Boundary terms in a cluster bound for the t–J model on the honeycomb lattice at n = 7/8

Spin-½ electrons move on an infinite two-dimensional lattice with sites A and B in each cell, and the operators c are projected so that no site is doubly occupied. Each cell's bonds, with the far end's cell offset in brackets, are A–B, B–A(1,0), B–A(0,1). Each site has three bonds.

  H = Σ_bonds [−t T_ij + J(S_i·S_j − (1/4) n_i n_j)],

with T_ij = Σ_σ (c†_iσ c_jσ + h.c.), n_i = n_i↑ + n_i↓ and S_i the spin at i. Here t = 1 and J = 0.4. There are n = 7/8 electrons per site, or 7/4 per cell, and e is the ground-state energy per site.

Take the cluster A00 B00 A01 B01 A10, with sites numbered 1 to 5 in that order. Sites are named by position, so B10 is site B of cell (1,0). Which equalities between the means of equivalent operators raise its lower bound on e most, starting from equal weights?

Bounds are rounded outwards (lower ones down, upper ones up). Gaps and percentages come from the printed numbers.

Averaging a ground state over the lattice's symmetries keeps its energy and gives equivalent terms equal means. All sites are equivalent. So if a cluster operator h has the same total coefficient, for each type of term, as one cell of H − μ Σ n_i, then 2e − 1.75μ = ⟨h⟩, which is at least the lowest level λ of h over all sectors of particle number and Sᶻ. Each bound has its own best μ, and a cluster's means refer to a mixture of the lowest states of h with the right density. The cluster has the bonds 12 23 25 34. Equal weights give
  h = −0.75(T_12 + T_23 + T_25 + T_34) + 0.3(S_1·S_2 + S_2·S_3 + S_2·S_5 + S_3·S_4) − 0.075(n_1 n_2 + n_2 n_3 + n_2 n_5 + n_3 n_4) − μ[0.4(n_1 + n_2 + n_3 + n_4 + n_5)],
and e ≥ −0.7187 at μ ≈ 2.32. The largest sector has 30 states. Some of the means that should agree are (uncertified)
  T_12 0.350, T_23 0.317, T_25 0.350, T_34 0.110;
  S_1·S_2 −0.266, S_2·S_3 −0.125, S_2·S_5 −0.266, S_3·S_4 −0.629;
  n_1 n_2 0.624, n_2 n_3 0.646, n_2 n_5 0.624, n_3 n_4 0.871;
  n_1 0.880, n_2 0.744, n_3 0.902, n_4 0.969, n_5 0.880.

Upper bounds come from trial states. Uncorrelated sites, filled at random, have energy −147/1280. A Fermi sea with one fixed spin direction on each site in a tripled cell (a net spin of 0.10 per site, densities that differ by up to 0.40 on equivalent sites) gives e ≤ −0.4185. Separate strips holding 11/12 of the bonds, in matrix-product states of bond dimension 120, give e ≤ −0.5445. A gap is the distance from a lower bound to −0.5445, relative to the energy −147/1280 + 0.5445 ≈ 0.4297 gained over the uncorrelated sites.

If operators F and G are equivalent in the lattice, a multiple of F − G may be added to h, and the best one forces ⟨F⟩ = ⟨G⟩. We write S_ij = ½ c†_i σ c_j + h.c. (σ being the Pauli matrices). For the five types of operator whose means disagree most, among simple ones on up to three orbitals, imposing just the most violated relation gives
  S_2·S_3 − S_3·S_4, with mean 0.504: e ≥ −0.6911;
  n_4 S_2·S_3 − n_2 S_3·S_4, with mean 0.335: e ≥ −0.6963;
  n_2 T_15 − n_2 T_35, with mean 0.332: e ≥ −0.7112;
  T_15 − T_35, with mean 0.332: e ≥ −0.7112;
  n_3 T_15 − n_1 T_35, with mean 0.332: e ≥ −0.7112.
Each step below makes such trials and keeps the best, reoptimizing all coefficients. An arrow is a translation, and ~ another symmetry.
step | F | G | their sites | ⟨F⟩, ⟨G⟩ before | both after | lower bound | its rise as a share of the starting gap
1 | S_2·S_3 | S_3·S_4 | B00 A01 ~ A01 B01 | −0.125, −0.629 | −0.294 | −0.6911 | 16%
2 | S_5·S_12 | S_5·S_23 | A10 A00 B00 ~ A10 B00 A01 | 0.058, −0.179 | −0.052 | −0.6865 | 2.6%
3 | n_5 | n_2 | A10 ~ B00 | 0.930, 0.793 | 0.830 | −0.6734 | 7.5%
4 | S_2·S_5 | S_2·S_3 | B00 A10 ~ B00 A01 | −0.217, −0.350 | −0.304 | −0.6686 | 2.8%
5 | n_5 S_1·S_2 | n_1 S_2·S_3 | A10 A00 B00 ~ A00 B00 A01 | −0.124, −0.301 | −0.250 | −0.6656 | 1.7%
6 | n_1 n_2 | n_2 n_3 | A00 B00 ~ B00 A01 | 0.780, 0.690 | 0.724 | −0.6604 | 3.0%
7 | n_4 | n_2 | B01 → B00 | 0.928, 0.843 | 0.875 | −0.6562 | 2.4%
8 | S_1·S_25 | S_3·S_12 | A00 B00 A10 ~ A01 A00 B00 | −0.056, −0.100 | −0.075 | −0.6556 | 0.3%
9 | S_1·S_34 | S_4·S_12 | A00 A01 B01 ~ B01 A00 B00 | 0.046, 0.030 | 0.039 | −0.6551 | 0.3%
10 | S_5·S_34 | S_4·S_25 | A10 A01 B01 ~ B01 B00 A10 | 0.048, 0.026 | 0.035 | −0.6545 | 0.3%
11 | n_2 S_3·S_4 | n_4 S_2·S_3 | B00 A01 B01 ~ B01 B00 A01 | −0.236, −0.254 | −0.246 | −0.6534 | 0.6%
12 | n_3 S_2·S_4 | n_2 S_1·S_5 | A01 B00 B01 ~ B00 A00 A10 | 0.120, 0.096 | 0.099 | −0.6531 | 0.2%

At step 3 the largest mismatch, 0.159 between n_2 T_13 and n_2 T_35, would have gained 0.0013, against 0.0131 for the one kept. Steps 2, 5, 8, 9, 10, 11 and 12 bring in operators that h did not contain. Rounded to three decimals, the final certificate, at μ = 2.02, adds to h
  0.531(S_2·S_3 − S_3·S_4) + 0.038(S_5·S_12 − S_5·S_23) + 0.372(n_5 − n_2) + 0.097(S_2·S_5 − S_2·S_3) + 0.09(n_5 S_1·S_2 − n_1 S_2·S_3) + 0.299(n_1 n_2 − n_2 n_3) + 0.162(n_4 − n_2) + 0.054(S_1·S_25 − S_3·S_12) + 0.143(S_1·S_34 − S_4·S_12) + 0.132(S_5·S_34 − S_4·S_25) + 0.261(n_2 S_3·S_4 − n_4 S_2·S_3) + 0.052(n_3 S_2·S_4 − n_2 S_1·S_5).
With 0, 1, 2, … electrons the lowest levels are about 0.00, −2.41, −4.10, −4.69, −4.841, −4.841. The proved minimum gives e ≥ [−4.8414 + 2.02 × 1.75]/2 = −0.6532. A separate certificate, not shown, has less rounded coefficients, and its own minimum over all particle numbers gives −0.6531.

Optimizing the weights of H's terms imposes 13 relations and gives −0.6551. Whole families add to that:
family | more relations | lower bound | share of that gap closed
+ n_k S_i·S_j | 18 | −0.6520 | 2.8%
+ S_k·S_ij | 18 | −0.6523 | 2.5%
+ T_ij | 3 | −0.6547 | 0.4%
+ n_k T_ij | 18 | −0.6547 | 0.4%
+ S_i·S_j | 3 | −0.6547 | 0.4%
+ the families on up to two orbitals together | 9 | −0.6545 | 0.5%
+ the families on up to three orbitals together | 68 | −0.6509 | 3.8%
The single families' largest mismatches at the optimized weights are n_5 S_2·S_4 0.071 against n_4 S_3·S_5 0.042; S_5·S_12 −0.042 against S_3·S_25 −0.090; T_35 0.083 against T_15 −0.010; n_1 T_35 0.083 against n_3 T_15 −0.010; S_1·S_5 0.112 against S_3·S_5 0.070.
The families n_i n_j and n_k n_i n_j, with eight relations in all, gain next to nothing alone and have no row. The last row took 0.7 s from a warm start, and the twelve chosen relations reach 97% of its gain over their starting point.

The gap 0.1064 of the best bound splits among the terms of H by the difference of their uncertified means:
term | coefficient per site | mean in the bound | in the best trial state | part of the gap
T_ij | −1.5 | 0.243 | 0.199 | 0.066
S_i·S_j | 0.6 | −0.290 | −0.222 | 0.041
n_i n_j | −0.15 | 0.750 | 0.756 | −0.001

Result: −0.6509 ≤ e ≤ −0.5445, a gap of 25%. The lower bound comes from adding the families on up to three orbitals together, by a separate certificate that is not shown. The best mean-field energy found, −0.4185, is too high by 0.1260 to 0.2324.